Frustrating spins 1/2 on an 8-site fragment of the face-centred cubic lattice

All 8 sites have spin s = 1/2. H = Σ J Sᵢ·Sⱼ over 13 bonds:
J = 1 on 1–3, 2–3, 3–5, 4–5, 5–6, 5–8
J = −1 on 3–4, 4–6, 4–7
J = x on 1–2, 4–8, 6–8, 7–8
As x rises from 0, bound the first point x* at which the ground state's total spin changes.

Bounds are rounded outwards (lower ones down, upper ones up), and the intercepts and slopes of the states' lines are rounded up. Percentages come from the printed bounds.

Write H = A + xB. For x ≤ 0, Lieb–Mattis applies to the sublattices {1,2,5} and {3,4,6,7,8}, of spins 3×1/2 = 3/2 and 5×1/2 = 5/2, so S = 1. Let E be the lowest energy with S = 1, and F that of the other 4 sectors. Certified diagonalization (<0.1 s) gives, at x = 0:
S | multiplets | energy ≥ | slope ⟨B⟩ ≤
0 | 14 | −2.728 | −0.412
1 | 28 | −3.079 | 0.974
2 | 20 | −2.858 | 0.972
3 | 7 | −1.841 | 0.986
4 | 1 | 0.749 | 1.001

Split B into solvable pieces, with S(…) summing spins:
  S₈·S(4,6,7) ≥ −(1/2)×(3/2 + 1) = −1.25
  S₁·S₂ ≥ −(1/2)×(1/2 + 1) = −0.75
So B ≥ −1.25 − 0.75 = −2. By Weyl, F ≥ −2.858 − 2x while E's state at x = 0 gives E ≤ −3.078 + 0.974x, so x* ≥ 0.22/2.974 ≥ 0.0739.

E and F are concave, so they lie above their chords and below their states' lines ⟨A⟩ + x⟨B⟩. The spin holds while one of E's lines is under F's chords, and has changed once one of F's lines is under E's chords. A coarse scan first finds the spin changed at x = 0.5, so start there.
x = 0.5: E ≥ −2.937 with line −2.473 − 0.924x, and F ≥ −3.103 (S = 0) with line −2.65 − 0.903x.
  −3.078 + 0.974x minus F's chord is −0.22 at 0 and 0.512 at 0.5, so x* ≥ 0.5×0.22/0.732 ≥ 0.15.
  −2.65 − 0.903x minus E's chord is 0.429 at 0 and −0.1645 at 0.5, so x* ≤ 0.5×0.429/0.5935 ≤ 0.37.
x = 0.3: E ≥ −2.789 with line −3.068 + 0.934x, and F ≥ −2.929 (S = 0) with line −2.679 − 0.828x.
  −3.078 + 0.974x minus F's chord is −0.22 at 0 and 0.1432 at 0.3, so x* ≥ 0.3×0.22/0.3632 ≥ 0.181.
  −2.679 − 0.828x minus E's chord is 0.4 at 0 and −0.1384 at 0.3, so x* ≤ 0.3×0.4/0.5384 ≤ 0.223.
x = 0.2: E ≥ −2.885 with line −3.077 + 0.966x, and F ≥ −2.849 (S = 0) with line −2.698 − 0.751x.
  [0, 0.2] is safe: at worst, at 0.2, −2.883 < −2.849.
  −3.077 + 0.966x minus F's chord is −0.0348 at 0.2 and 0.1418 at 0.3, so x* ≥ 0.2 + 0.1×0.0348/0.1766 ≥ 0.2197.
  −2.698 − 0.751x minus E's chord is 0.0368 at 0.2 and −0.1343 at 0.3, so x* ≤ 0.2 + 0.1×0.0368/0.1711 ≤ 0.2216.
x = 0.222: E ≥ −2.8635 with line −3.0773 + 0.9637x, and F ≥ −2.8655 (S = 0) with line −2.6939 − 0.7722x.
  −3.0773 + 0.9637x minus F's chord is −0.03556 at 0.2 and 0.0021414 at 0.222, so x* ≥ 0.2 + 0.022×0.03556/0.0377014 ≥ 0.2207.
  −2.6939 − 0.7722x minus E's chord is 0.03666 at 0.2 and −0.0018284 at 0.222, so x* ≤ 0.2 + 0.022×0.03666/0.0384884 ≤ 0.2210.

So 0.2207 ≤ x* ≤ 0.2210. The width is 0.14% of the lower end, and Weyl's bound reached 33% of that end. To first order in x, S = 0 would cross at (−2.728 + 3.079)/(0.974 + 0.412) ≈ 0.253. Classical spins start to cant near 0.217. Further diagonalization finds a ground state with S = 0 at x = 0.222 and 0.5; S = 1 at x = 1, 1.5, 2, 3, 5 and 10.